Sharing the kinetic energy among the terms of the Cornell potential for strangeonium

In the continuum in three dimensions, H = −2∇² + V(r), in GeV and GeV⁻¹, for two quarks of mass 0.5, with V(r) = −0.4/r + 0.15r. Bound the lowest level E for ℓ = 0, ℓ = 1 and ℓ = 3 by splitting H into two one-term problems. Errors, in brackets, are relative to the kinetic energy.

Bounds are rounded outwards (lower ones down, upper ones up), and the scaled levels ε are rounded down. Errors come from the printed numbers.

Give each term a share x of T = −2∇². The lowest level of a sum is at least the sum of the lowest levels, which by scaling are 0.08ε/x for −0.4/r and 2·0.075^(2/3) x^(1/3) ε for 0.15r. Each ε is the level for coefficients of unit size. It depends on λ, where the centrifugal term is (λ² − ¼)/r². For −1/r, ε = −1/(1 + 2λ)². Validated node counts bound ε from below in the other cases. The best shares make ⟨T⟩ equal in the pieces' own ground states. Next, λ²/r² can have its own shares y, so that a piece's kinetic part is proportional to x(−d²/dr² − 1/(4r²)) + yλ²/r², and its own λ is λ√(y/x). The best y make the pieces agree on ⟨1/r²⟩ too. Moments are uncertified, as is a piece's slack, which is its energy in the true state minus its lowest level. Errors are measured from the middle of the true level's interval.

For ℓ = 0, λ = 0.5, and the true level has 0.6829080 < E < 0.6829081, ⟨T⟩ ≈ 0.332 and ⟨1/r²⟩ ≈ 0.259. With ε = −0.25 and 2.3381, equal shares give −0.0400 + 0.6601, or E ≥ 0.620 (19%), and ⟨T⟩ ≈ 0.0800 and 0.440. Shares 0.245 and 0.755 give −0.08163 + 0.75727, or E ≥ 0.6756 (2.2%), with ⟨T⟩ ≈ 0.333 and 0.334, and ⟨1/r²⟩ ≈ 0.333 and 0.241. With both kinds of share:
term | x | y | own λ | ε | level | ⟨1/r²⟩ | share of slack
−0.4/r | 0.16 | 0.364 | 0.75416 | −0.158942 | −0.07947 | 0.263 | 83%
0.15r | 0.84 | 0.636 | 0.43507 | 2.26451 | 0.75998 | 0.262 | 17%
This sums to E ≥ 0.6805 (0.73%), so y removes 67% of the error. The radial function exp(−½(r/b)²) has ⟨H⟩ ≈ 3/b² − 0.451352/b + 0.169257b. At b = 3.02 that is 0.32893 − 0.14945 + 0.51116, so E ≤ 0.6907 (2.3%). The radial function exp(−½(r/b)^1.6) has ⟨H⟩ ≈ 1.9559313/b² − 0.380264/b + 0.2091373b. At b = 2.43 that is 0.3312387 − 0.1564872 + 0.5082036, so E ≤ 0.682956 (0.014%).

For ℓ = 1, λ = 1.5, and the true level has 1.1073377 < E < 1.1073378, ⟨T⟩ ≈ 0.429 and ⟨1/r²⟩ ≈ 0.0612. With ε = −0.0625 and 3.36125, equal shares give −0.0100 + 0.9489, or E ≥ 0.938 (39%), and ⟨T⟩ ≈ 0.0200 and 0.633. Shares 0.108 and 0.892 give −0.04630 + 1.15087, or E ≥ 1.1045 (0.66%), with ⟨T⟩ ≈ 0.429 and 0.430, and ⟨1/r²⟩ ≈ 0.0714 and 0.0603. With both kinds of share:
term | x | y | own λ | ε | level | ⟨1/r²⟩
−0.4/r | 0.049 | 0.137 | 2.5081 | −0.0276275 | −0.045106 | 0.0610
0.15r | 0.951 | 0.863 | 1.4289 | 3.29393 | 1.152158 | 0.0613
This sums to E ≥ 1.10705 (0.067%), so y removes 90% of the error. The radial function r exp(−½(r/b)^1.7) has ⟨H⟩ ≈ 3.430801/b² − 0.2543267/b + 0.27168486b. At b = 2.83 that is 0.4283736 − 0.0898681 + 0.7688682, so E ≤ 1.107374 (0.0084%).

For ℓ = 3, λ = 3.5, and the true level has 1.7423692 < E < 1.7423693, ⟨T⟩ ≈ 0.617 and ⟨1/r²⟩ ≈ 0.0202. With ε = −0.015625 and 5.05092, equal shares give −0.0025 + 1.4259, or E ≥ 1.423 (52%), and ⟨T⟩ ≈ 0.00500 and 0.951. Shares 0.045 and 0.955 give −0.027778 + 1.769195, or E ≥ 1.74141 (0.16%), with ⟨T⟩ ≈ 0.617 and 0.618, and ⟨1/r²⟩ ≈ 0.0220 and 0.0202. With both kinds of share:
term | x | y | own λ | ε | level | ⟨1/r²⟩
−0.4/r | 0.017 | 0.051 | 6.0622 | −0.00580556 | −0.0273203 | 0.0202
0.15r | 0.983 | 0.949 | 3.4389 | 5.00379 | 1.7696515 | 0.0202
This sums to E ≥ 1.742331 (0.0062%), so y removes 96% of the error. The radial function r³ exp(−½(r/b)^1.7) has ⟨H⟩ ≈ 5.624685/b² − 0.164997/b + 0.39082863b. At b = 3.02 that is 0.6167147 − 0.0546348 + 1.1803025, so E ≤ 1.742383 (0.0022%).